From DQ towards DQG, one inequality at a time: NS₂⁺, (8e, 6o)

The model geometry is linear, with these bond lengths in Å: each N–S 1.50. H is the Coulomb Hamiltonian of 8 electrons in the 6 natural orbitals of a ¹Ag CASSCF/cc-pVTZ solution, with 15 inner orbitals (6 ag, 1 b₂g, 1 b₃g, 5 b₁u, 1 b₂u, 1 b₃u) kept full. This finite model is defined by its integrals in double precision, and its lower bounds say nothing about the continuum.

Orbitals (D2h labels; main atomic weights):
1 (b₂u), 2 (b₃u): π(N–S); N 2p 62%, S 3p 36%
3 (b₂g), 4 (b₃g): nonbonding π; S 3p 99%
5 (b₂u), 6 (b₃u): π*(N–S); S 3p 61%, N 2p 37%

The determinant Φ with occupations |222200⟩ lies at −849.1820 hartree. E is H's lowest singlet eigenvalue, in millihartree (mEh) from there, and −E will be called the correlation energy. Starting from the DQ lower bound, how much does each short violated inequality of type G buy?

Energy bounds are rounded outwards (lower ones down, upper ones up). The gaps and percentages that follow come from the printed numbers.

⟨H⟩ is linear in the one- and two-electron density matrices (the moments), so its minimum under conditions that every state obeys is a lower bound, here certified in interval arithmetic. The minimizing moments are called the optimum. With annihilators a, occupations n = a†a and their total N, ⟨B†B⟩ ≥ 0 for any linear combination B of monomials aa (D), a†a† (Q) or a†a (G). The moments are spin-invariant, and obey the sum rules ⟨X(N − 8)⟩ = ⟨XS_z⟩ = 0 for X = 1 or a†a.

Full CI (33 ¹Ag functions) gives a state Ψ with the leading weights |222200⟩ 0.854, |221111⟩ 0.042, |222020⟩ 0.028, |220202⟩ 0.028, |112211⟩ 0.016, |022220⟩ 0.0080 and occupations 1.959, 1.959, 1.886, 1.886, 0.155, 0.155. Ψ proves E ≤ −117.01 and is numerically exact, so a lower bound's gap to that is its own slack. DQ gives E ≥ −329.0, a gap of 181% of the correlation energy, and DQG gives E ≥ −126.65 (8.2%, in 0.05 s). Each step below finds a few monomials that expose a violation in the last optimum, imposes the condition on all their combinations (a small block of its matrix), and minimizes again. Progress is given as a share of the way from DQ to DQG. Moments are uncertified, and those of the DQ optimum include the occupations 1.949, 1.949, 1.669, 1.669, 0.382, 0.382.

Step 1. The optimum violates G on orbitals 3, 4 [nonbonding π] and 5, 6 [π*(N–S)]. Take B₁ = a†₅↑a₄↑, B₂ = a†₃↑a₆↑ and B₃ = a†₃↓a₆↓.
rounded mean of | Ψ | DQ
B₁†B₁ = n₄↑(1−n₅↑) = n₄↑ − n₄↑n₅↑ | 0.921 | 0.809
B₂†B₂ = (1−n₃↑)n₆↑ = n₆↑ − n₃↑n₆↑ | 0.056 | 0.165
B₃†B₃ = (1−n₃↓)n₆↓ = n₆↓ − n₃↓n₆↓ | 0.056 | 0.165
B₁†B₂ = a†₄↑a₅↑a†₃↑a₆↑ = −a†₃↑a†₄↑a₆↑a₅↑ | 0.078 | 0.364
B₁†B₃ = a†₄↑a₅↑a†₃↓a₆↓ = −a†₃↓a†₄↑a₆↓a₅↑ | 0.110 | 0.365
B₂†B₃ = a†₆↑a₃↑a†₃↓a₆↓ = −a†₃↓a†₆↑a₆↓a₃↑ | 0.021 | 0.000
For B = B₁ − B₂ − B₃, the last column gives ⟨B†B⟩ = 0.809 + 0.165 + 0.165 − 2×0.364 − 2×0.365 + 2×0.000 = −0.319, against 0.699 in Ψ. Then E ≥ −318.1, up by 10.9, and 5.4% of the way.

Step 2. The optimum violates G on orbitals 3, 4 [nonbonding π] and 5, 6 [π*(N–S)]. Take B₁ = a†₆↓a₃↓, B₂ = a†₃↑a₆↑ and B₃ = a†₄↑a₅↑.
rounded mean of | Ψ | after step 1
B₁†B₁ = n₃↓(1−n₆↓) = n₃↓ − n₃↓n₆↓ | 0.921 | 0.783
B₂†B₂ = (1−n₃↑)n₆↑ = n₆↑ − n₃↑n₆↑ | 0.056 | 0.190
B₃†B₃ = (1−n₄↑)n₅↑ = n₅↑ − n₄↑n₅↑ | 0.056 | 0.165
B₁†B₂ = a†₃↓a₆↓a†₃↑a₆↑ = a†₃↑a†₃↓a₆↓a₆↑ | −0.161 | −0.439
B₁†B₃ = a†₃↓a₆↓a†₄↑a₅↑ = −a†₃↓a†₄↑a₆↓a₅↑ | 0.110 | 0.269
B₂†B₃ = a†₆↑a₃↑a†₄↑a₅↑ = −a†₄↑a†₆↑a₅↑a₃↑ | −0.040 | 0.063
For B = B₁ + B₂ − B₃, the last column gives ⟨B†B⟩ = 0.783 + 0.190 + 0.165 − 2×0.439 − 2×0.269 − 2×0.063 = −0.404, against 0.571 in Ψ. Then E ≥ −305.5, up by 12.6, and 12% of the way.

Step 3. The optimum violates G on orbitals 3, 4 [nonbonding π] and 5, 6 [π*(N–S)]. Take B₁ = a†₆↑a₄↓ and B₂ = a†₃↑a₅↓.
rounded mean of | Ψ | after step 2
B₁†B₁ = n₄↓(1−n₆↑) = n₄↓ − n₄↓n₆↑ | 0.885 | 0.526
B₂†B₂ = (1−n₃↑)n₅↓ = n₅↓ − n₃↑n₅↓ | 0.020 | −0.027
B₁†B₂ = a†₄↓a₆↑a†₃↑a₅↓ = a†₃↑a†₄↓a₆↑a₅↓ | −0.110 | −0.245
The last column's −0.027 for B₂ is already impossible, and the cross term makes it worse. For B = B₁ + 2B₂, ⟨B†B⟩ = 0.526 − 4×0.027 − 4×0.245 = −0.562, against 0.525 in Ψ. Then E ≥ −296.0, up by 9.5, and 16% of the way.

Step 4. The optimum violates G on orbitals 3, 4 [nonbonding π] and 5, 6 [π*(N–S)]. Take B₁ = a†₅↑a₄↑, B₂ = a†₃↑a₆↑ and B₃ = a†₄↓a₅↓.
rounded mean of | Ψ | after step 3
B₁†B₁ = n₄↑(1−n₅↑) = n₄↑ − n₄↑n₅↑ | 0.921 | 0.809
B₂†B₂ = (1−n₃↑)n₆↑ = n₆↑ − n₃↑n₆↑ | 0.056 | 0.181
B₃†B₃ = (1−n₄↓)n₅↓ = n₅↓ − n₄↓n₅↓ | 0.056 | 0.161
B₁†B₂ = a†₄↑a₅↑a†₃↑a₆↑ = −a†₃↑a†₄↑a₆↑a₅↑ | 0.078 | 0.348
B₁†B₃ = a†₄↑a₅↑a†₄↓a₅↓ = a†₄↑a†₄↓a₅↓a₅↑ | −0.161 | −0.337
B₂†B₃ = a†₆↑a₃↑a†₄↓a₅↓ = −a†₄↓a†₆↑a₅↓a₃↑ | −0.029 | 0.095
For B = B₁ − B₂ + B₃, the last column gives ⟨B†B⟩ = 0.809 + 0.181 + 0.161 − 2×0.348 − 2×0.337 − 2×0.095 = −0.409, against 0.613 in Ψ. Then E ≥ −269.3, up by 26.7, and 30% of the way.

Step 5. The optimum violates G on orbitals 3, 4 [nonbonding π] and 5, 6 [π*(N–S)]. Take B₁ = a†₅↑a₃↓ and B₂ = a†₄↑a₆↓.
rounded mean of | Ψ | after step 4
B₁†B₁ = n₃↓(1−n₅↑) = n₃↓ − n₃↓n₅↑ | 0.885 | 0.800
B₂†B₂ = (1−n₄↑)n₆↓ = n₆↓ − n₄↑n₆↓ | 0.020 | 0.047
B₁†B₂ = a†₃↓a₅↑a†₄↑a₆↓ = a†₃↓a†₄↑a₆↓a₅↑ | −0.110 | −0.257
In the last column the cross term's size exceeds the Cauchy–Schwarz limit √(0.800×0.047) = 0.194. For B = B₁ + 3B₂, ⟨B†B⟩ = 0.800 + 9×0.047 − 6×0.257 = −0.319, against 0.405 in Ψ. Then E ≥ −268.4, up by 0.9, and 30% of the way.

Step 6. The optimum violates G on orbitals 5, 6 [π*(N–S)]. Take B₁ = a†₅↑a₆↓ and B₂ = a†₆↑a₅↓.
rounded mean of | Ψ | after step 5
B₁†B₁ = (1−n₅↑)n₆↓ = n₆↓ − n₅↑n₆↓ | 0.049 | 0.008
B₂†B₂ = n₅↓(1−n₆↑) = n₅↓ − n₅↓n₆↑ | 0.049 | −0.005
B₁†B₂ = a†₆↓a₅↑a†₆↑a₅↓ = −a†₆↑a†₆↓a₅↓a₅↑ | −0.008 | −0.030
The last column's −0.005 for B₂ is already impossible, and the cross term makes it worse. For B = B₁ + B₂, ⟨B†B⟩ = 0.008 − 0.005 − 2×0.030 = −0.057, against 0.082 in Ψ. Then E ≥ −268.4, with no visible gain.

Step 7. The optimum violates G on orbitals 3, 4 [nonbonding π] and 5, 6 [π*(N–S)]. Take B₁ = a†₅↓a₄↓, B₂ = a†₆↓a₃↓ and B₃ = a†₄↑a₅↑.
rounded mean of | Ψ | after step 6
B₁†B₁ = n₄↓(1−n₅↓) = n₄↓ − n₄↓n₅↓ | 0.921 | 0.847
B₂†B₂ = n₃↓(1−n₆↓) = n₃↓ − n₃↓n₆↓ | 0.921 | 0.834
B₃†B₃ = (1−n₄↑)n₅↑ = n₅↑ − n₄↑n₅↑ | 0.056 | 0.109
B₁†B₂ = a†₄↓a₅↓a†₆↓a₃↓ = −a†₄↓a†₆↓a₅↓a₃↓ | −0.040 | −0.032
B₁†B₃ = a†₄↓a₅↓a†₄↑a₅↑ = a†₄↑a†₄↓a₅↓a₅↑ | −0.161 | −0.261
B₂†B₃ = a†₃↓a₆↓a†₄↑a₅↑ = −a†₃↓a†₄↑a₆↓a₅↑ | 0.110 | 0.253
For B = B₁ − B₂ + 3B₃, the last column gives ⟨B†B⟩ = 0.847 + 0.834 + 9×0.109 + 2×0.032 − 6×0.261 − 6×0.253 = −0.358, against 0.800 in Ψ. Then E ≥ −266.4, up by 2.0, and 31% of the way.

Step 8. The optimum violates G on orbitals 5, 6 [π*(N–S)]. Take B₁ = a†₆↑a₆↓ and B₂ = a†₅↑a₅↓.
rounded mean of | Ψ | after step 7
B₁†B₁ = (1−n₆↑)n₆↓ = n₆↓ − n₆↑n₆↓ | 0.032 | 0.006
B₂†B₂ = (1−n₅↑)n₅↓ = n₅↓ − n₅↑n₅↓ | 0.032 | 0.002
B₁†B₂ = a†₆↓a₆↑a†₅↑a₅↓ = a†₅↑a†₆↓a₆↑a₅↓ | −0.009 | 0.025
In the last column the cross term's size exceeds the Cauchy–Schwarz limit √(0.006×0.002) = 0.003. For B = B₁ − B₂, ⟨B†B⟩ = 0.006 + 0.002 − 2×0.025 = −0.042, against 0.082 in Ψ. Then E ≥ −266.3, up by 0.1, and 31% of the way.

Step 9. The optimum violates G on orbitals 3, 4 [nonbonding π] and 5, 6 [π*(N–S)]. Take B₁ = a†₆↓a₃↓, B₂ = a†₃↑a₆↑ and B₃ = a†₄↓a₅↓.
rounded mean of | Ψ | after step 8
B₁†B₁ = n₃↓(1−n₆↓) = n₃↓ − n₃↓n₆↓ | 0.921 | 0.827
B₂†B₂ = (1−n₃↑)n₆↑ = n₆↑ − n₃↑n₆↑ | 0.056 | 0.129
B₃†B₃ = (1−n₄↓)n₅↓ = n₅↓ − n₄↓n₅↓ | 0.056 | 0.115
B₁†B₂ = a†₃↓a₆↓a†₃↑a₆↑ = a†₃↑a†₃↓a₆↓a₆↑ | −0.161 | −0.265
B₁†B₃ = a†₃↓a₆↓a†₄↓a₅↓ = −a†₃↓a†₄↓a₆↓a₅↓ | 0.078 | 0.249
B₂†B₃ = a†₆↑a₃↑a†₄↓a₅↓ = −a†₄↓a†₆↑a₅↓a₃↑ | −0.029 | −0.002
For B = B₁ + 2B₂ − 2B₃, the last column gives ⟨B†B⟩ = 0.827 + 4×0.129 + 4×0.115 − 4×0.265 − 4×0.249 + 8×0.002 = −0.237, against 0.645 in Ψ. Then E ≥ −263.6, up by 2.7, and 32% of the way.

Step 10. The optimum violates G on orbitals 1, 2 [π(N–S)] and 5, 6 [π*(N–S)]. Take B₁ = a†₆↑a₂↑, B₂ = a†₅↓a₁↓ and B₃ = a†₁↑a₅↑.
rounded mean of | Ψ | after step 9
B₁†B₁ = n₂↑(1−n₆↑) = n₂↑ − n₂↑n₆↑ | 0.922 | 0.839
B₂†B₂ = n₁↓(1−n₅↓) = n₁↓ − n₁↓n₅↓ | 0.922 | 0.824
B₃†B₃ = (1−n₁↑)n₅↑ = n₅↑ − n₁↑n₅↑ | 0.020 | 0.047
B₁†B₂ = a†₂↑a₆↑a†₅↓a₁↓ = −a†₂↑a†₅↓a₆↑a₁↓ | −0.011 | −0.002
B₁†B₃ = a†₂↑a₆↑a†₁↑a₅↑ = a†₁↑a†₂↑a₆↑a₅↑ | 0.052 | 0.160
B₂†B₃ = a†₁↓a₅↓a†₁↑a₅↑ = a†₁↑a†₁↓a₅↓a₅↑ | −0.087 | −0.176
For B = B₁ − B₂ − 4B₃, the last column gives ⟨B†B⟩ = 0.839 + 0.824 + 16×0.047 + 2×0.002 − 8×0.160 − 8×0.176 = −0.269, against 1.074 in Ψ. Then E ≥ −262.8, up by 0.8, and 33% of the way.

Some later steps, taken in the same way:
step | type | the block's lowest eigenvalue | E ≥ | of the way | gap over −E
15 | G | −0.0087 | −260.5 | 34% | 123%
20 | G | −0.0038 | −260.0 | 34% | 122%
28 | G | −0.000020 | −259.8 | 34% | 122%

At step 10, withdrawing the block of step 1, 2, 3, 4, 5, 6, 7, 8, 9 or 10 would cost 4.6, 6.9, 1.4, 4.0, 1.6, under 0.1, 4.3, under 0.1, 2.6 or 0.8 mEh. After step 28 the search finds nothing more to add. After step 28, the whole matrix still has an eigenvalue of −0.35 in G.